Barta and Temple with polynomials for a Coulomb-plus-quadratic potential in a disc

(a) A particle in the unit disc, with ψ = 0 on the boundary, has H = −∇² + V with V = 12r² − 3/r (ħ²/2m = 1). E₀ is its lowest energy with angular momentum ℓ = 1. Enclose E₀.
(b) As in (a), with V = 20r² − 3/r.

Bounds are rounded outwards (lower ones down, upper ones up), the second level without V is rounded down, and energy variances are rounded up. Gaps and percentages come from the rounded numbers as printed.

(a) Writing ψ = re^(iθ)f(r) makes f a radial function in 4 dimensions, with ∇²f = f″ + 3f′/r and weight r³.

If f > 0 inside, Barta's inequality gives E₀ ≥ inf U, where U = Hf/f.

For f = (1 − r)(1 − 3r/5) = 1 − 8r/5 + 3r²/5, Hf = 9/(5r) − 9r/5 + 12r² − 96r³/5 + 36r⁴/5, and
  r(5 − 3r)(U − 61/6) = 9 − 251r/6 + 61r²/2 + 60r³ − 36r⁴ = 36r(r − 1/3)²(1 − r) + (117/2)(r − 275/702)² + 191/8424 ≥ 0
so E₀ ≥ 61/6 > 10.166.

Without V the second level of this sector is j² > 49, with j the second zero of the Bessel function of order 1. As for hydrogen, −(1/6)∇² − 3/r ≥ −1²/(1/6) = −6, which leaves 5/6 of the kinetic energy. As
  V + 3/r = 12r² ≥ 0
H's second level is E₁ ≥ 245/6 − 6 > 34 = ρ. If E₁ ≥ ρ, then (H − E₀)(H − ρ) ≥ 0, so a state of mean energy η < ρ and variance σ² gives Temple's bounds η − σ²/(ρ − η) ≤ E₀ ≤ η.

For f = 1 − 5r/3 + 2r²/3, (H − 12)f = 2/r − 37/3 + 18r + 4r² − 20r³ + 8r⁴. Averaging over the normalized measure, ⟨rⁿ⟩ = 4/(n + 4). Then
  ‖f‖² = ⟨1 − 10r/3 + 37r²/9 − 20r³/9 + 4r⁴/9⟩ = 1 − 8/3 + 74/27 − 80/63 + 2/9 = 5/189
  (f, (H − 12)f) = ⟨2/r − 47/3 + 359r/9 − 308r²/9 − 44r³/3 + 44r⁴ − 80r⁵/3 + 16r⁶/3⟩ = 8/3 − 47/3 + 1436/45 − 616/27 − 176/21 + 22 − 320/27 + 32/15 = −1/315
  ‖(H − 12)f‖² = ⟨4/r² − 148/(3r) + 2017/9 − 428r + 436r²/3 + 2008r³/3 − 2704r⁴/3 + 128r⁵ + 464r⁶ − 320r⁷ + 64r⁸⟩ = 8 − 592/9 + 2017/9 − 1712/5 + 872/9 + 8032/21 − 1352/3 + 512/9 + 928/5 − 1280/11 + 64/3 = 313/3465
so η = 12 + (−1/315)/(5/189) = 297/25 and σ² = (313/3465)/(5/189) − (3/25)² < 3.41. Thus E₀ ≥ 297/25 − 3.41/(34 − 297/25) > 11.725.

So 11.725 ≤ E₀ ≤ 11.880, a gap of 1.0% of the kinetic energy (15.4). Numerically (uncertified) E₀ ≈ 11.8596. On the same scale the lower bounds 10.166 and 11.725 miss it by 11% and 0.87%, and the upper by 0.13%.

(b) For f = (1 − r)(1 − 3r/5) = 1 − 8r/5 + 3r²/5, Hf = 9/(5r) − 9r/5 + 20r² − 32r³ + 12r⁴, and
  r(5 − 3r)(U − 67/6) = 9 − 281r/6 + 67r²/2 + 100r³ − 60r⁴ = (r − 1/3)²[60r(1 − r) + 481/6] + (5/54 − r/18) ≥ 0
so E₀ ≥ 67/6 > 11.16.

For f = (1 − r)(1 − 5r/4 + r²/2) = 1 − 9r/4 + 7r²/4 − r³/2, Hf = 15/(4r) − 29/4 + 9r/4 + 43r²/2 − 45r³ + 35r⁴ − 10r⁵, and
  r(1 − r)(4 − 5r + 2r²)(U − 59/5) = 15 − 381r/5 + 576r²/5 + 17r³/5 − 782r⁴/5 + 140r⁵ − 40r⁶ = (r − 1/2)²[(1 − r)[40r(r − 3/4)² + (272/5 − 361r/10)] + 4] + (2/5)(1 − r)² ≥ 0
so E₀ ≥ 59/5 = 11.8.

As for hydrogen, −(1/6)∇² − 3/r ≥ −1²/(1/6) = −6, which leaves 5/6 of the kinetic energy. As
  V + 3/r = 20r² ≥ 0
H's second level is E₁ ≥ 245/6 − 6 > 34 = ρ.

For f = 1 − 4r/3 + r³/3, (H − 14)f = 1/r − 10 + 41r/3 + 19r² − 94r³/3 + 20r⁵/3. Averaging over the normalized measure, ⟨rⁿ⟩ = 4/(n + 4). Then
  ‖f‖² = ⟨1 − 8r/3 + 16r²/9 + 2r³/3 − 8r⁴/9 + r⁶/9⟩ = 1 − 32/15 + 32/27 + 8/21 − 4/9 + 2/45 = 31/945
  (f, (H − 14)f) = ⟨1/r − 34/3 + 27r + 10r²/9 − 60r³ + 139r⁴/3 + 13r⁵ − 58r⁶/3 + 20r⁸/9⟩ = 4/3 − 34/3 + 108/5 + 20/27 − 240/7 + 139/6 + 52/9 − 116/15 + 20/27 = 13/1890
  ‖(H − 14)f‖² = ⟨1/r² − 20/r + 382/3 − 706r/3 − 2303r²/9 + 1146r³ − 4339r⁴/9 − 1324r⁵ + 1164r⁶ + 760r⁷/3 − 3760r⁸/9 + 400r¹⁰/9⟩ = 2 − 80/3 + 382/3 − 2824/15 − 4606/27 + 4584/7 − 4339/18 − 5296/9 + 2328/5 + 3040/33 − 3760/27 + 800/63 = 193/594
so η = 14 + (13/1890)/(31/945) = 881/62 and σ² = (193/594)/(31/945) − (13/62)² < 9.87. Thus E₀ ≥ 881/62 − 9.87/(34 − 881/62) > 13.71.

So 13.71 ≤ E₀ ≤ 14.21, a gap of 3.2% of the kinetic energy (15.8). Numerically (uncertified) E₀ ≈ 14.075. On the same scale the lower bounds 11.16, 11.80 and 13.71 miss it by 18%, 14% and 2.3%, and the upper by 0.85%.